Four protons and seven neutrons in the 0h11/2 shell with pairing and a quadrupole force: bounds on the lowest I = 1/2, T = 3/2 level

Four protons and seven neutrons occupy one j = 11/2 orbit, a finite basis of 24 states. In MeV,
H = −1.5 n₀ − 0.92 n₁ − 0.76 n₂ − 0.53 n₃ − 0.27 n₄ + 0.01 n₅ + 0.26 n₆ + 0.44 n₇ + 0.51 n₈ + 0.4 n₉ + 0.05 n₁₀ − 0.6 n₁₁,
where n_J counts the pairs of angular momentum J = 0, …, 11 (isospin 1 for even J, 0 for odd). The pair energies are those of a quadrupole–quadrupole attraction, rounded, with a further 0.5 MeV of attraction for J = 0. Bound E, the lowest of the 151 levels with total spin I = 1/2 and isospin T = 3/2.

Bounds are rounded outwards (lower ones down, upper ones up), and the certificate's collected terms down. Gaps and percentages come from the printed numbers.

⟨H⟩ depends only on the mean n_J ≥ 0, so minimizing it under any conditions that every state obeys bounds E from below. There are 11·10/2 = 55 pairs, so E ≥ 55·(−1.5) = −82.5. Written as a sum over pairs, T² fixes Y = n₀ + n₂ + n₄ + n₆ + n₈ + n₁₀ at T(T + 1)/2 + 3·11·9/8 = 39. Likewise I² fixes X = 2 n₁ + 6 n₂ + 12 n₃ + 20 n₄ + 30 n₅ + 42 n₆ + 56 n₇ + 72 n₈ + 90 n₉ + 110 n₁₀ + 132 n₁₁ at I(I + 1) + 11·9·j(j + 1) = 3/4 + 14157/4 = 3540. These sum rules give −47.98, at n₀ ≈ 26.02, n₁₀ = 714/55 and n₁₁ = 16.

The square of the rank-k multipole operator (k = 2, …, 11) can't be negative. Recoupled into pairs, it is G_k = 11 + 2 Σ R_k(J) n_J ≥ 0, with R_k(J) = −12(−1)^J{11/2 11/2 J; 11/2 11/2 k} (a 6j symbol). The isovector one (k ≥ 1) is G′_k = 33 + 2 (Σ_(J even) − 3 Σ_(J odd)) R_k(J) n_J ≥ 0. The SO(5) quasi-spin Casimir gives n₀ = [(11 − v)(19 − v)/4 + t(t + 1) − 15/4]/12 at seniority v and reduced isospin t. State counting allows (v, t) = (3, 1/2), (5, 5/2), (5, 3/2), (5, 1/2) and (7, 5/2), with n₀ = 29/12, 13/6, 7/4, 3/2 and 17/12, and four more, down to 1/6, so 1/6 ≤ n₀ ≤ 29/12.

Of these 23 inequalities the minimum violates twelve. Each step imposes the violated one that raises the bound most. Only the closest runners-up are named, and bounds come from the unrounded minima.
1. G₃ = 11 − (6006 n₀ + 4998 n₁ + 3198 n₂ + 1006 n₃ − 1058 n₄ − 2450 n₅ − 2730 n₆ − 1722 n₇ + 294 n₈ + 2358 n₉ + 2574 n₁₀ − 2178 n₁₁)/3003 is −40.6 there. Imposing G₃ ≥ 0 gives E ≥ −30.05, at n₀ ≈ 10.54, n₄ ≈ 18.91, n₁₀ ≈ 9.54 and n₁₁ = 16. In its place, n₀ ≤ 29/12 would give −31.62, G₅ (which was −47) would give −32.02 and G₁₁ (which was −41) would give −32.69.
2. G′₁ = 33 − (286 n₀ − 834 n₁ + 262 n₂ − 714 n₃ + 206 n₄ − 498 n₅ + 118 n₆ − 186 n₇ − 2 n₈ + 222 n₉ − 154 n₁₀ + 726 n₁₁)/143 is −86.3 there. Imposing G′₁ ≥ 0 gives E ≥ −19.26, at n₀ ≈ 3.99, n₃ ≈ 6.43, n₄ ≈ 18.35, n₁₀ ≈ 16.66 and n₁₁ ≈ 9.57. In its place, G₁₁ (which was −17) would give −22.90, G′₃ (which was −24) would give −25.01 and n₀ ≤ 29/12 would give −26.47.
3. G₇ = 11 − (461890 n₀ + 100130 n₁ − 204782 n₂ − 132430 n₃ + 127585 n₄ + 135185 n₅ − 114855 n₆ − 107031 n₇ + 182055 n₈ − 102985 n₉ + 27775 n₁₀ − 3025 n₁₁)/230945 is −5.31 there. Imposing G₇ ≥ 0 gives E ≥ −18.65, at n₀ ≈ 2.60, n₂ ≈ 2.28, n₃ ≈ 6.43, n₄ ≈ 17.43, n₁₀ ≈ 16.70 and n₁₁ ≈ 9.57. In its place, G₄ (which was −12) would give −18.73.
4. G′₂ = 33 + (10010 n₀ − 27510 n₁ + 7562 n₂ − 15990 n₃ + 2690 n₄ + 210 n₅ − 2590 n₆ + 13314 n₇ − 5110 n₈ + 12090 n₉ − 550 n₁₀ − 18150 n₁₁)/5005 is −6.1 there. Imposing G′₂ ≥ 0 gives E ≥ −18.18, at n₀ ≈ 2.54, n₂ ≈ 3.35, n₃ ≈ 5.08, n₄ ≈ 16.26, n₅ ≈ 1.58, n₁₀ ≈ 16.85 and n₁₁ ≈ 9.34. In its place, G₄ (which was −12) would give −18.53.
5. G₄ = 11 + (6006 n₀ + 4326 n₁ + 1614 n₂ − 1058 n₃ − 2593 n₄ − 2345 n₅ − 525 n₆ + 1659 n₇ + 2373 n₈ + 333 n₉ − 2871 n₁₀ + 1089 n₁₁)/3003 is −11.9 there. Imposing G₄ ≥ 0 gives E ≥ −17.82, at n₀ ≈ 5.62, n₂ ≈ 2.46, n₃ ≈ 4.36, n₄ ≈ 8.37, n₅ ≈ 2.44, n₆ ≈ 6.81, n₁₀ ≈ 15.74 and n₁₁ ≈ 9.21. In its place, G′₃ (which was −3.4) would give −17.95.
6. Imposing n₀ ≤ 29/12 gives E ≥ −16.14, at n₀ = 29/12, n₁ ≈ 2.56, n₂ ≈ 6.59, n₄ ≈ 7.90, n₅ ≈ 4.30, n₆ ≈ 6.30, n₁₀ ≈ 15.79 and n₁₁ ≈ 9.14. In its place, G₁₁ (which was −3.1) would give −16.84.
7. G₅ = 11 − (14586 n₀ + 8466 n₁ − 102 n₂ − 5950 n₃ − 5695 n₄ − 307 n₅ + 4953 n₆ + 4269 n₇ − 2445 n₈ − 5625 n₉ + 4851 n₁₀ − 1089 n₁₁)/7293 is −3.78 there. Imposing G₅ ≥ 0 gives E ≥ −15.99, at n₀ = 29/12, n₂ ≈ 8.16, n₃ ≈ 4.26, n₄ ≈ 5.04, n₅ ≈ 2.55, n₆ ≈ 7.42, n₈ ≈ 0.489, n₁₀ ≈ 15.48 and n₁₁ ≈ 9.19. In its place, G′₃ (which was −1.5) would give −16.06.
8. G′₃ = 33 − (6006 n₀ − 14994 n₁ + 3198 n₂ − 3018 n₃ − 1058 n₄ + 7350 n₅ − 2730 n₆ + 5166 n₇ + 294 n₈ − 7074 n₉ + 2574 n₁₀ + 6534 n₁₁)/3003 is −7.3 there. Imposing G′₃ ≥ 0 gives E ≥ −15.73, at n₀ = 29/12, n₁ ≈ 0.535, n₂ ≈ 6.84, n₃ ≈ 4.43, n₄ ≈ 6.91, n₅ ≈ 0.714, n₆ ≈ 7.22, n₇ ≈ 1.28, n₁₀ ≈ 15.61 and n₁₁ ≈ 9.04. In its place, G₁₁ (which was −2.4) would give −15.74.
9. G₁₁ = 11 − (1352078 n₀ − 1144066 n₁ + 817190 n₂ − 490314 n₃ + 245157 n₄ − 100947 n₅ + 33649 n₆ − 8855 n₇ + 1771 n₈ − 253 n₉ + 23 n₁₀ − n₁₁)/676039 is −0.73 there. Imposing G₁₁ ≥ 0 gives E ≥ −15.68, at n₀ = 29/12, n₁ ≈ 1.57, n₂ ≈ 6.15, n₃ ≈ 2.28, n₄ ≈ 8.57, n₅ ≈ 2.23, n₆ ≈ 5.70, n₇ ≈ 0.867, n₈ ≈ 0.705, n₁₀ ≈ 15.46 and n₁₁ ≈ 9.05.
Now all 23 hold, and G₇ is no longer tight. For a certificate, subtract the conditions with rounded multipliers, collect terms, and give all 55 pairs the lowest coefficient:
H ≥ H − 0.4967 G₃ − 0.1623 G′₁ − 0.1198 G′₂ − 0.3246 G₄ − 0.4277 (29/12 − n₀) − 0.1141 G₅ − 0.0183 G′₃ − 0.06956 G₁₁ − 0.7036 (Y − 39) − 0.008684 (X − 3540)
≥ 36.1803 − 0.9428 n₀ − 0.9431 n₁ − 0.9429 n₂ − 0.9431 n₃ − 0.9429 n₄ − 0.9430 n₅ − 0.9429 n₆ − 0.9429 n₇ − 0.9430 n₈ − 0.1962 n₉ − 0.9429 n₁₀ − 0.9431 n₁₁
≥ 36.1803 − 55·0.9431 ≥ −15.70. The unrounded certificate, which isn't printed, proves the stronger −15.68.
Leaving out one group at a time, the linear program falls to −20.15 without the G′_k, to −19.29 without the odd-rank G_k, to −17.82 without the even-rank G_k and to −16.35 without seniority.

Trial states in this sector bound E from above. One of greatest G₂, with n_J ≈ 0.97, 1.03, 5.36, 1.92, 7.07, 2.33, 6.78, 1.80, 6.63, 2.62, 12.19, 6.30, gives E ≤ −5.56. The best I = 1/2, T = 3/2 vector in 17,939 determinants (9 s), with n_J ≈ 1.08, 1.02, 5.16, 1.91, 7.16, 2.38, 6.79, 1.75, 6.68, 2.62, 12.14, 6.32, gives E ≤ −5.59. The best vector's excess of 10.11 MeV over −15.70 comes from the certificate's terms (multiplier times value in the unrounded state), led by 0.4967·4.13 for G₃ (20%), 0.7469·2.62 for n₉ (19%), 0.3246·4.72 for G₄ (15%), 0.1198·11.6 for G′₂ (14%) and 0.1623·8.54 for G′₁ (14%).

For O of the form a†a†a† (T1) or a†a†a (T2), the three-body terms of O†O + OO† ≥ 0 cancel, which leaves 61 matrix conditions on the n_J, of size ≤ 12. Step 9 violates 33, above all T2 at rank 7/2 and isospin 1/2. That one implies −n₀ + 12 n₁ + 9 n₂ + 14 n₃ + 13 n₄ − 5 n₅ + 7 n₆ − 6 n₇ + 20 n₈ + 92 n₉ − 25 n₁₀ − 23 n₁₁ ≥ 0, where step 9 has −342, and this cut alone gives −12.85. With all 61, a minimum (uncertified) has n_J ≈ 2.42, 1.27, 4.34, 1.93, 7.90, 2.04, 6.10, 1.47, 5.43, 2.27, 12.80, 7.02.
conditions | E ≥ | gap | time
sum rules | −47.98 | 562% | <1 ms
linear program | −15.68 | 134% | 5 ms
+ T1 | −9.91 | 57% | 40 ms
+ T2 | −8.90 | 44% | 0.1 s
Gaps to the upper bound are shares of the 7.54 MeV of binding below 1.95, the mean energy of all T = 3/2 states. So −8.90 ≤ E ≤ −5.59 MeV, with the lower bound from the T2 row, whose own certificate isn't printed.

For 11 nucleons and I = 1/2, each isospin has its own value of Y, and so its own two lower bounds and upper bound:
T | levels | linear program | + T1, T2 | E ≤
1/2 | 164 | −16.78 | −9.95 | −6.37
3/2 | 151 | −15.68 | −8.90 | −5.59
5/2 | 61 | −13.67 | −7.03 | −3.53
7/2 | 12 | −10.60 | −4.37 | −0.21
9/2 | 1 | −4.77 | −0.61 | 3.70
The best trial state has T = 1/2, but these figures don't exclude T = 3/2 or 5/2 as the lowest.